A particle in a polyiamond of 38 triangles

·· ·· ·· ·· ·· ·· ·· ·· ▼A ▲B
·· ·· ▲C ·· ▲D ▼E ▲F ▼G ▲H ▼I
▼J ▲K ▼L ▲M ▼N ▲O ▼P ▲Q ▼R ··
▲S ▼T ▲U ▼V ▲W ▼X ▲Y ▼Z ▲a ··
▼b ▲c ▼d ▲e ▼f ▲g ▼h ·· ·· ··
·· ▼i ▲j ▼k ·· ▼l ·· ·· ·· ··

These equilateral triangles of side 1 are joined along their common edges. Bound the lowest eigenvalue λ₁ of the continuum −∇² with hard walls. How much must be known about the higher levels?

Bounds are rounded outwards (lower ones down, upper ones up), and the tabulated levels μ are rounded down and Ritz values up. Gaps come from the printed bounds.

The area is 19√3/2, so Faber–Krahn gives λ₁ ≥ 1.104. Along the three lattice directions, chord lengths ℓ are at most (5, 5, 4) in M, U, V and W; (5, 4, 4) in d, e, f and g; (5, 5, 3) in N, O, P, Q, X, Y and Z. Each chord costs at least π²/ℓ², |∇ψ|² is 2/3 of the three squared derivatives' sum, and no triangle, listed or not, has a smaller Σ1/ℓ² than the first, so λ₁ ≥ (2π²/3)(1/25 + 1/25 + 1/16) ≥ 0.9376.

Crouzeix–Raviart functions are linear on each triangle and match only at edge midpoints. Their lowest level μ obeys μu = 16u − 4s, where s sums u over the other edges of an edge's two triangles. By Collatz–Wielandt, the largest s/u for any positive u on the 46 inner edges bounds μ from below:

edge | u | s | s/u ≤
AB | 1 | 3 | 3.000
BI | 3 | 1 + 9 = 10 | 3.334
CL | 31 | 47 + 66 = 113 | 3.646
DE | 19 | 46 + 24 = 70 | 3.685
DN | 46 | 19 + 75 + 75 = 169 | 3.674
EF | 24 | 19 + 23 + 46 = 88 | 3.667
FG | 23 | 24 + 46 + 13 = 83 | 3.609
FP | 46 | 24 + 23 + 70 + 52 = 169 | 3.674
GH | 13 | 23 + 9 + 15 = 47 | 3.616
HI | 9 | 3 + 13 + 15 = 31 | 3.445
HR | 15 | 13 + 9 + 31 = 53 | 3.534
JK | 26 | 47 + 48 = 95 | 3.654
KL | 47 | 31 + 26 + 48 + 66 = 171 | 3.639
KT | 48 | 26 + 47 + 36 + 67 = 176 | 3.667
LM | 66 | 31 + 47 + 75 + 89 = 242 | 3.667
MN | 75 | 46 + 66 + 89 + 75 = 276 | 3.680
MV | 89 | 66 + 75 + 89 + 97 = 327 | 3.675
NO | 75 | 46 + 75 + 70 + 85 = 276 | 3.680
OP | 70 | 46 + 75 + 85 + 52 = 258 | 3.686
OX | 85 | 75 + 70 + 93 + 75 = 313 | 3.683
PQ | 52 | 46 + 70 + 31 + 44 = 191 | 3.674
QR | 31 | 15 + 52 + 44 = 111 | 3.581
QZ | 44 | 52 + 31 + 52 + 27 = 162 | 3.682
ST | 36 | 48 + 17 + 67 = 132 | 3.667
Sb | 17 | 36 + 25 = 61 | 3.589
TU | 67 | 48 + 36 + 89 + 74 = 247 | 3.687
UV | 89 | 89 + 67 + 74 + 97 = 327 | 3.675
Ud | 74 | 67 + 89 + 51 + 64 = 271 | 3.663
VW | 97 | 89 + 89 + 93 + 86 = 357 | 3.681
WX | 93 | 85 + 97 + 86 + 75 = 343 | 3.689
Wf | 86 | 97 + 93 + 68 + 59 = 317 | 3.687
XY | 75 | 85 + 93 + 52 + 44 = 274 | 3.654
YZ | 52 | 44 + 75 + 44 + 27 = 190 | 3.654
Yh | 44 | 75 + 52 + 35 = 162 | 3.682
Za | 27 | 44 + 52 = 96 | 3.556
bc | 25 | 17 + 51 + 24 = 92 | 3.680
cd | 51 | 74 + 25 + 24 + 64 = 187 | 3.667
ci | 24 | 25 + 51 + 11 = 87 | 3.625
de | 64 | 74 + 51 + 68 + 40 = 233 | 3.641
ef | 68 | 86 + 64 + 40 + 59 = 249 | 3.662
ek | 40 | 64 + 68 + 14 = 146 | 3.650
fg | 59 | 86 + 68 + 35 + 26 = 215 | 3.645
gh | 35 | 44 + 59 + 26 = 129 | 3.686
gl | 26 | 59 + 35 = 94 | 3.616
ij | 11 | 24 + 14 = 38 | 3.455
jk | 14 | 40 + 11 = 51 | 3.643

So μ ≥ 16 − 4×343/93 = 116/93, from WX. Liu's bound 1/λ₁ ≤ 1/μ + (0.1893h)² allows for what such functions miss on triangles of side h. With h = 1 it gives λ₁ ≥ 1.193. From above, take a continuous piecewise linear ψ with these values on the lattice with h = 1/2, where dots lie on the wall:

                                 ·   ·   ·
                                   ·   0   ·
             ·       ·   ·   ·   ·   ·   0   ·
           ·   ·   ·   4   5   5   3   1   ·
 ·   ·   ·   3   ·   8  11  10   7   3   ·
   ·   3   7  10  13  15  15  11   5   ·
     ·   8  14  17  19  18  14   8   ·
   ·   7  13  18  20  19  15   9   3   ·
 ·   4  10  15  18  17  14   8   ·   ·   ·
   ·   5  10  13  12  10   6   ·
     ·   5   7   6   ·   3   ·
       ·   3   3   ·   ·   ·
         ·   ·   ·       ·

With Σψ² = 6388 and Σψψ′ = 17239 over neighbouring pairs, λ₁ ≤ 32(19164 − 17239)/(19164 + 17239) ≤ 1.693. On finer meshes, the same two methods give:

h | edges | μ | lower | upper | gap/upper | time
1/2 | 206 | 1.462 | 1.443 | 1.683 | 14% | 20 ms
1/4 | 868 | 1.5184 | 1.513 | 1.602 | 5.6% | 30 ms
1/8 | 3560 | 1.5407 | 1.539 | 1.574 | 2.2% | 90 ms
1/16 | 14416 | 1.5496 | 1.549 | 1.563 | 0.90% | 1.2 s (also bounding λ₂ to λ₅)

The finest mesh also proves λ₂ ≥ ρ = 2.89. For a normalized trial state u of energy Λ < ρ and a field σ with div σ = −Λu, let η² = ∫|σ − ∇u|². Lehmann–Goerisch gives 1/λ₁ ≤ 1/Λ + ρη²/(Λ²(ρ − Λ)).

degree | triangles | η² | lower | upper Λ | gap/upper | time
2 | 152 | 0.025 | 1.520 | 1.574 | 3.4% | 20 ms
4 | 152 | 0.0063 | 1.546 | 1.560 | 0.90% | 30 ms
2 | 300, graded | 0.0034 | 1.5516 | 1.5590 | 0.47% | 30 ms
4 | 448, graded | 3.0×10⁻⁵ | 1.555976 | 1.556041 | 0.0042% | 0.1 s

Keep degree 4 without grading, whose lowest Ritz values are 1.5600, 2.904, 4.676 and 4.880. With n states, ρ must bound level n + 1 and exceed the n-th of these.

n | source of ρ | ρ | λ₁ ≥ | gap/1.5600
1 | two equal discs (Krahn–Szegő) | 2.20 | 1.538 | 1.4%
1 | h = 1/2 | 2.73 | 1.545 | 0.96%
1 | h = 1/4 | 2.85 | 1.546 | 0.90%
1 | h = 1/16 | 2.89 | 1.546 | 0.90%
2 | h = 1/16 | 4.64 | 1.5504 | 0.62%
4 | h = 1/16 | 6.66 | 1.5517 | 0.53%